Electrons at fillings 1/4, 4/11 and 4/5 of a Landau level that is 90% n = 1 and 10% n = 0, with Yukawa repulsion

Spin-polarized electrons on the infinite plane are confined to a Landau level that is 90% n = 1 and 10% n = 0, with ν particles per flux quantum. Lengths are in magnetic lengths ℓ, and energies in e²/ℓ. The pair potential is v(r) = exp(−0.3r)/r, with transform v̂(k) = 2π/√(k² + 0.09). The level's form factor is F = 1 − (9/20)x, with x = k². We bound ε, the least interaction energy per particle less the uniform mean field, in this projected model.

Bounds are rounded outwards: lower ones and their terms down, and upper ones (the trial states' energies) up. Gaps and percentages come from the printed numbers.

The guiding centres Rⱼ have a structure factor s = ⟨|Σⱼ exp(ik·Rⱼ)|²⟩/N ≥ 0, averaged over angles and without the mean density's peak. Write x = k² and [f] = ∫s f exp(−x/2) dx. A particle has on average aₘ = 2ν − 2(−1)ᵐ + [Lₘ] ≥ 0 partners of relative angular momentum m, with Laguerre's Lₘ(x). The statistics make aₘ = 0 for even m. Pairs of holes can't be negative in number either, so aₘ ≥ 8 − 4/ν for odd m. With U = (1 − (9/20)x)² v̂/(4π), ε = ε₀ + [U]/2, where ε₀ = −½∫U exp(−x/2) dx = −0.330929, rounded down. Since s ≥ 0, any W ≤ U has [W] ≤ [U]. A certificate is a W whose moment the constraints bound from below. Interval arithmetic proves each inequality for all x > 0.

Those are the pair constraints. For three-fermion operators O, ⟨O†O + OO†⟩ ≥ 0 gives matrix conditions on the same unknowns. T2 is for a pair with odd m and a hole with angular momentum j about it, up to some m + j. Its diagonal is aₘ/4 + [ψ] ≥ 1, where ψ = 2(i!/(i + l)!) xˡ Lᵢ⁽ˡ⁾(x)² exp(−x/2), i = min(m, j) and l = |m − j|. T1 is for three particles, up to some total angular momentum, and starts with 3a₁ + a₃ ≥ 16 − 16/(3ν).

ν = 1/4. Use T2 for m = 1 and j = 2, with ψ = x(2 − x)² exp(−x/2).
W = 0.1209L₀ + 0.040025L₁ + 0.0755L₂ + 0.0064L₃ + 0.0269ψ = 0.242825 − 0.210225x + 0.0947x²/2 − 0.0064x³/6 + 0.0269ψ ≤ U

x | 0.5 | 1 | 2 | 4 | 7.1 | 10.9 | 15
U | 0.3910 | 0.1449 | 0.0035 | 0.1582 | 0.8984 | 2.300 | 4.256
W | 0.1730 | 0.0952 | 0.0032 | 0.1495 | 0.8981 | 2.295 | 4.181

So [W] = 0.32685 − 0.48565ν + 0.0333a₁ + 0.0064a₃ + 0.0269(a₁/4 + [ψ] − 1), and ε ≥ −0.33093 + 0.10271 = −0.22822.

ν = 4/11. Use T2 for m = 1 and j = 2, with ψ = x(2 − x)² exp(−x/2). The optimum with pair constraints alone violates it, with a₁/4 + [ψ] = 0.737.
W = 0.0978L₀ + 0.023475L₁ + 0.0721L₂ + 0.0062L₃ + 0.0195ψ = 0.199575 − 0.186275x + 0.0907x²/2 − 0.0062x³/6 + 0.0195ψ ≤ U

x | 0.5 | 1 | 2.6 | 4 | 6.5 | 9.9 | 15
U | 0.3910 | 0.1449 | 0.0088 | 0.1582 | 0.7218 | 1.888 | 4.256
W | 0.1347 | 0.0694 | 0.0086 | 0.1562 | 0.7206 | 1.883 | 4.149

So [W] ≥ 0.16307 + 0.0195(a₁/4 + [ψ] − 1) + 0.0062(3a₁ + a₃ − 4/3), and ε ≥ −0.33093 + 0.08153 = −0.24940.

ν = 4/5.
W = 0.17L₀ + 0.063L₁ + 0.099L₂ + 0.019L₃ = 0.351 − 0.318x + 0.156x²/2 − 0.019x³/6 ≤ U

x | 0.5 | 1 | 1.8 | 4 | 7.6 | 10 | 15
U | 0.3910 | 0.1449 | 0.0131 | 0.1582 | 1.056 | 1.928 | 4.256
W | 0.2111 | 0.1078 | 0.0129 | 0.1243 | 1.049 | 1.804 | 2.444

So [W] = 0.0584 + 0.063(a₁ − 3) + 0.019(a₃ − 3), and ε ≥ −0.330929 + 0.029200 = −0.301729.

Upper bounds come from Hartree–Fock states. Uniform occupation gives νε₀, and each density wave adds its direct energy less its exchange. Laughlin's 1/p state has aₘ = 0 for m < p, so its energy is at most the largest that the constraints then allow. One crystal that converged poorly is left out.

State | ν = 1/4 | ν = 4/11 | ν = 4/5
uniform occupation | −0.0827 | −0.1203 | −0.26474
stripes | −0.1752 (period 4.9) | −0.2065 (period 4.7) | −0.28742 (period 5.1)
triangular Wigner crystal | −0.1996 | −0.2174 | −0.29444 (of holes)
triangular crystal of 2-particle bubbles | −0.1588 | −0.2083 | −0.27977 (of holes)
Laughlin fluid | 0.0067 (1/3 with quasiholes) | – | –
triangular crystal of 3-particle bubbles | – | −0.1799 | –
domains of Laughlin's 1/3 and 2/3 | – | −0.1067 | –

Optimized lower bounds follow, first from the pair constraints up to a given m, and last with one group of them left out.

Constraints | ν = 1/4 | ν = 4/11 | ν = 4/5 | Time
s ≥ 0 alone | −0.3310 | −0.3310 | −0.33093 | –
m ≤ 1 | −0.3310 | −0.3310 | −0.33093 | 0.08 s
m ≤ 3 | −0.2296 | −0.2556 | −0.30153 | 0.1 s
m ≤ 5 | −0.2245 | −0.2544 | −0.29875 | 0.09 s
m ≤ 7 | −0.2245 | −0.2544 | −0.29836 | 0.2 s
m ≤ 11 | −0.2240 | −0.2528 | −0.29835 | 0.2 s
m ≤ 15 | −0.2236 | −0.2523 | −0.29830 | 0.2 s
m ≤ 19 | −0.2235 | −0.2522 | −0.29825 | 0.3 s
pairs and T1 to 15 | −0.2235 | −0.2502 | −0.29825 | 0.5 s
pairs and T2 to 4 | −0.2235 | −0.2497 | −0.29825 | 0.3 s
pairs and T2 to 10 | −0.2219 | −0.2399 | −0.29814 | 1.2 s
pairs and T1 to 15 and T2 to 16 | −0.2183 | −0.2379 | −0.29778 | 4.3 s
m ≤ 19 without the statistics' zeros | −0.2240 | −0.2548 | −0.29829 | –
m ≤ 19 without aₘ ≥ 0 | −0.2386 | −0.2526 | −0.29825 | –
m ≤ 19 without hole pairs | – | – | −0.30630 | –

With gaps relative to the best trial state's gain over uniform occupation:
At ν = 1/4, −0.2183 ≤ ε ≤ −0.1996 (16%); T1 and T2 close 22% of the gap that pairs leave.
At ν = 4/11, −0.2379 ≤ ε ≤ −0.2174 (21%); T1 and T2 close 41% of the gap that pairs leave.
At ν = 4/5, −0.29778 ≤ ε ≤ −0.29444 (11%); T1 and T2 close 12% of the gap that pairs leave.

The first amplitudes at the relaxations' optima are uncertified, and 0 means under 0.0005.

m | 1 | 3 | 5 | 7
pseudopotential Vₘ | 0.241 | 0.134 | 0.0710 | 0.0459
ν = 1/4: aₘ with pair constraints | 0 | 0 | 0.60 | 5.27
with T1 and T2 | 0 | 0 | 2.30 | 1.07
in the best trial state | 0.06 | 0.54 | 1.42 | 1.78
ν = 4/11: aₘ with pair constraints | 0.36 | 0 | 5.12 | 1.45
with T1 and T2 | 0.22 | 1.45 | 2.56 | 1.49
in the best trial state | 0.41 | 1.70 | 2.13 | 1.38
ν = 4/5: aₘ with pair constraints | 3.00 | 3.00 | 3.00 | 3.21
with T1 and T2 | 3.00 | 3.00 | 3.08 | 3.31
in the best trial state | 3.00 | 3.04 | 3.18 | 3.35